Effective mass along ∇x from the ground state's density, in a base-centred orthorhombic lattice with space group Ccce

In the infinite continuum, H = −∇² + (∇²√ρ)/√ρ has ground state √ρ, where

ρ = 1 − 0.9 C₁ − 0.3 C₂
C₁ = cos x sin y sin z
C₂ = sin x cos y sin 2z

The coordinates are the phases of the reciprocal basis vectors, in which ∇² = ∂x² + 1.5∂y² + 2∂z². For small k along ∇x the lowest band is φ|k|². Bound φ = m/m*, which is also a mean-field condensate's superfluid fraction at this density.

Bounds are rounded outwards (lower ones down, upper ones up). Percentages come from the printed numbers.

For periodic u, the state √ρ exp(iκ(x + u)) has energy κ²J, where J = ⟨ρ|∇(x + u)|²⟩ is a mean over the cell. The best u is exact to order κ², so φ = min J. Subdividing the cell proves 0.09 ≤ ρ ≤ 1.91, so φ ≥ 0.09. By Cauchy–Schwarz, any conserved current also gives a lower bound. A uniform one gives φ ≥ 1/⟨1/ρ⟩ ≥ 0.83, and straight streamlines (Leggett) the mean of each line's harmonic mean, φ ≥ 0.86. At fixed x, ρ averages to 1, so no u(x) improves on φ ≤ 1.

Any u has a residual r = ∇·ρ∇(x + u), and correcting it would lower J by exactly ⟨r (−∇·ρ∇)⁻¹ r⟩. Replacing ρ there by its extremes puts the minimum between J − R/0.09 and J − R/1.91, where R = ⟨r (−∇²)⁻¹ r⟩. These twelve waves are needed, with −∇²f = tf:

wave | t | mean square
f₁ = sin x sin y sin z | 4.5 | 1/8
f₂ = cos x cos y sin 2z | 10.5 | 1/8
f₃ = sin 2x | 4 | 1/2
f₄ = sin 2y cos z | 8 | 1/4
f₅ = sin 2x cos 2y | 10 | 1/4
f₆ = cos 2x sin 2y cos z | 12 | 1/8
f₇ = sin 2x cos 2z | 12 | 1/4
f₈ = sin 2x cos 2y cos 2z | 18 | 1/8
f₉ = sin 2y cos 3z | 24 | 1/4
f₁₀ = cos 2x sin 2y cos 3z | 28 | 1/8
f₁₁ = sin 2x cos 4z | 36 | 1/4
f₁₂ = sin 2x cos 2y cos 4z | 42 | 1/8

∇x·∇C₁ = −f₁ and ∇x·∇C₂ = f₂. So u = 0 has r = 0.9 f₁ − 0.3 f₂ and R = 0.9²×(1/8)/4.5 + 0.3²×(1/8)/10.5 ≈ 0.02357, giving 0.738 ≤ φ ≤ 0.988, which gains nothing from below. Next vary u in f₁ and f₂.

−∇·(C₁∇f₁) = (1/4) f₃ − (5/8) f₅ − (3/4) f₇ + (9/8) f₈
−∇·(C₂∇f₁) = (1/8) f₄ − (3/8) f₆ − (9/8) f₉ + (11/8) f₁₀
−∇·(C₁∇f₂) = (7/8) f₄ + (9/8) f₆ − (15/8) f₉ − (17/8) f₁₀
−∇·(C₂∇f₂) = (1/4) f₃ + (5/8) f₅ − (9/4) f₁₁ − (21/8) f₁₂

With coefficients c₁ and c₂, J = 1 − 0.225 c₁ + 0.075 c₂ + 0.5625 c₁² + 1.3125 c₂². Near its minimum, u = 0.2 f₁ − 0.03 f₂ has J ≈ 0.9764 and
r = 0.015 f₂ + 0.04275 f₃ − 0.016125 f₄ − 0.118125 f₅ − 0.052875 f₆ − 0.135 f₇ + 0.2025 f₈ − 0.016875 f₉ + 0.139875 f₁₀ + 0.02025 f₁₁ + 0.023625 f₁₂.
Then R ≈ 0.00138 (its largest parts being 28% from f₇, 25% from f₅ and 21% from f₈), so 0.961 ≤ φ ≤ 0.976. The best u has the symmetry of ∇x·∇ρ, and all such waves up to a cutoff give:

symmetrized waves in u | J ≤ | φ ≥ | φ ≤ | width/(1 − φ) | time
5 with t ≤ 10.5 | 0.9759 | 0.9661 | 0.9754 | 37% | 1 ms
11 with t ≤ 18 | 0.9750 | 0.9727 | 0.9749 | 8.7% | 0.9 ms
26 with t ≤ 30 | 0.97473 | 0.97421 | 0.97471 | 2.0% | 6 ms
59 with t ≤ 54.5 | 0.974666 | 0.974588 | 0.974663 | 0.30% | 2 ms
130 with t ≤ 90.5 | 0.9746551 | 0.9746459 | 0.9746547 | 0.035% | 7 ms
291 with t ≤ 154.5 | 0.97465355 | 0.97465286 | 0.97465352 | 0.0026% | 9 ms

So 1.02600563 ≤ m*/m ≤ 1.02600633. Second order in ρ − 1 gives 1 − 0.02357, which is provably too high, by about 7.0% of 1 − φ. Along ∇y, φ lies in [0.9615, 0.9616], so that direction is heavier. Along ∇z, φ lies in [0.9415, 0.9416], so that direction is heavier.

Changing the modulation gives:

ρ | second order | certified φ
1 − 0.45 C₁ − 0.15 C₂ | 0.9941 | [0.9940, 0.9941]
1 − 0.3 C₂ | 0.9989 | [0.9989, 0.9990]
1 − 0.9 C₁ | 0.9775 | [0.9758, 0.9759]